Weighted cluster bounds for the Kondo lattice model on the sawtooth chain at n = 2/3

Spin-½ electrons move on an infinite one-dimensional lattice with sites A and B in each cell. Each site i also has a localized spin ½, labelled i′. Each cell's bonds, with the far end's cell offset in brackets, are of two types:
  α (base): A–A(1)
  β (teeth): A–B, B–A(1)
Coordination numbers are 4 for A, and 2 for B.

  H = −Σ_bonds t T_ij + Σ_sites J_K S_i·S_i′,

with T_ij = Σ_σ (c†_iσ c_jσ + h.c.), n_i = n_i↑ + n_i↓ and S_i the spin at i. Here t = 1 and J_K = 1. There are n = 2/3 electrons per site, or 4/3 per cell, and e is the ground-state energy per site. How well do clusters of 2 to 5 sites, and stars, bound e from below?

Bounds are rounded outwards (lower ones down, upper ones up), and levels are rounded down unless marked “about”. Unless stated otherwise, gaps and percentages come from the printed numbers.

Single bonds. Sharing each site's terms equally among its bonds writes H − μ Σ n_i, with μ = −2.4, as a sum of two-site operators h.
  α, 1 per cell (1 = A, 2 = A): h = −T_12 + 0.25(S_1·S_1′ + S_2·S_2′) + 0.6(n_1 + n_2). With N = 0 to 4 electrons the lowest levels are 0, 0.5375 − 0.125√73 ≥ −0.5306, −0.8134, 1.7375 − 0.125√73 ≥ 0.6694 and 2.4.
  β, 2 per cell (1 = A, 2 = B): h = −T_12 + 0.25 S_1·S_1′ + 0.5 S_2·S_2′ + 0.6 n_1 + 1.2 n_2. The levels are 0, −0.3273, −0.3162, 1.3944 and 3.6.
A cell has ⟨Σ n_i⟩ = 4/3, so e ≥ [−0.8134 + 2 × (−0.3273) − 2.4 × 4/3]/2 = −2.3340.

Stars. Give each site its own terms, with μ = −0.6, and half of each of its bonds. Its neighbours then enter through a single orbital 2, with hopping ½√(Σt²).
  A: Σt² = 4 × 1², so h = −T_12 + S_1·S_1′ + 0.6 n_1, with lowest levels 0, −0.075 − 0.025√1609 ≥ −1.0779, −1.5414, 0.525 − 0.025√2329 ≥ −0.6815 and 1.2 for N = 0 to 4.
  B: Σt² = 2 × 1², so h = −√0.5 T_12 + S_1·S_1′ + 0.6 n_1, with lowest levels 0, −0.075 − 0.025√809 ≥ −0.7861, −1.0107, 0.525 − 0.025√1529 ≥ −0.4526 and 1.2 for N = 0 to 4.
So e ≥ [−1.5414 − 1.0107 − 0.6 × 4/3]/2 ≥ −1.6761.

Upper bounds come from trial states. Uncorrelated sites, filled at random so as to minimize just the on-site terms, have energy −0.5. A Fermi sea among frozen local spins (hardly any net spin) gives e ≤ −1.4661. Matrix-product states of bond dimension 16, 40 and 100 give e ≤ −1.5009, −1.5075 and −1.5090, the last with Sᶻ = 1/3 per cell. A gap is the distance from a lower bound to −1.5090, relative to the energy −0.5 + 1.5090 = 1.0090 gained over the uncorrelated sites.

Anderson's clusters. Averaging a ground state over the lattice's symmetries keeps its energy and gives equivalent terms equal means. So if a cluster operator h has the same total coefficient, for each type of term, as one cell of H − μ Σ n_i, then 2e − (4/3)μ = ⟨h⟩, which is at least the lowest level λ of h over all sectors of particle number and Sᶻ. Each bound has its own best μ, and a cluster's means refer to a mixture of the lowest states of h with the right density. The table gives the lower bound on e when each total is shared equally, and when the shares are optimized. Sites are named by position, so B1 is site B of cell 1.
row | sites | shape | bonds | largest sector | equal weights | optimized | gap | seconds
(a) | A0 B0 A1 | triangle | 1α 2β | 56 | −2.0361 | −2.0361 | 52% | <0.1
(b) | A0 B0 A1 B1 | triangle, one dangling site | 1α 3β | 346 | −1.8471 | −1.7673 | 26% | 0.4
(c) | A0 B0 A1 B1 A2 | two triangles | 2α 4β | 2252 | −1.7182 | −1.6014 | 9.2% | 2

Number the sites as listed, from 1. Row (b) has bonds α 13, β 12 23 34. Its optimized weights, at μ = −0.64, round to
  h = −T_13 − 0.26 T_12 − 0.9 T_23 − 0.84 T_34 + 0.06 S_1·S_1′ + 0.94 S_3·S_3′ + 0.84 S_2·S_2′ + 0.16 S_4·S_4′ − 0.09 n_1 + 0.73 n_3 + 0.41 n_2 + 0.23 n_4.
With 0, 1, 2, … electrons the lowest levels are about 0.00, −1.63, −2.681, −2.682, −2.61, −2.43, −1.54, 0.09, 2.56. The proved minimum gives e ≥ [−2.6818 − 0.64 × 4/3]/2 ≥ −1.7676. A separate certificate, not shown, has less rounded coefficients, and its own minimum over all particle numbers gives −1.7673.

Row (c) has bonds α 13 35, β 12 23 34 45. In its certificate, at μ = −0.78, h is the sum over rows of the coefficient times the average of the operators.
operators | equal share | mean at equal shares (uncertified) | optimized coefficient, rounded
T_ij on β bonds, total −2:
  T_12, T_45 | 1/2 | 1.23 | −0.21
  T_23, T_34 | 1/2 | 0.92 | −1.79
S_i·S_i′ on A, total 1:
  S_1·S_1′, S_5·S_5′ | 2/3 | −0.15 | 0.05
  S_3·S_3′ | 1/3 | −0.05 | 0.95
n_i on A, total 0.78:
  n_1, n_5 | 2/3 | 0.71 | 0.02
  n_3 | 1/3 | 0.78 | 0.76
The terms that leave no choice add −(T_13 + T_35)/2 + (S_2·S_2′ + S_4·S_4′)/2 + 0.78(n_2 + n_4)/2.
The levels are about 0.00, −1.36, −2.10, −2.163, −2.162, −2.07, −1.97, −1.62, −0.90, 0.68, 3.12. The proved minimum gives e ≥ [−2.1635 − 0.78 × 4/3]/2 ≥ −1.6018. A separate certificate with less rounded coefficients gives −1.6014. Equal weights let ⟨T_12⟩ exceed ⟨T_23⟩ by 0.31, and the optimum brings both to about 1.04.

Reweighting (c) gains 0.1168, or 56% of its gap at equal weights. By the unrounded bounds of separate runs, reweighting only T_ij gives 31% of that gain, only S_i·S_i′ gives 6% and only n_i gives 1%. Reweighting all but T_ij gives 9%, all but S_i·S_i′ gives 52% and all but n_i gives 43%.

The gap 0.0924 of (c) splits among the terms of H by the difference of their uncertified means:
term | coefficient per site | mean in the bound | in the best trial state | part of the gap
T_ij on α bonds | −0.5 | 0.84764 | 0.79849 | 0.0246
T_ij on β bonds | −1 | 1.04175 | 0.97121 | 0.0705
S_i·S_i′ on A | 0.5 | −0.09424 | −0.08991 | 0.0022
S_i·S_i′ on B | 0.5 | −0.17739 | −0.18722 | −0.0049

Result: −1.6014 ≤ e ≤ −1.5090, a gap of 9.2%. The lower bound comes from the separate certificate for row (c). The best mean-field energy found, −1.4661, is too high by 0.0429 to 0.1353.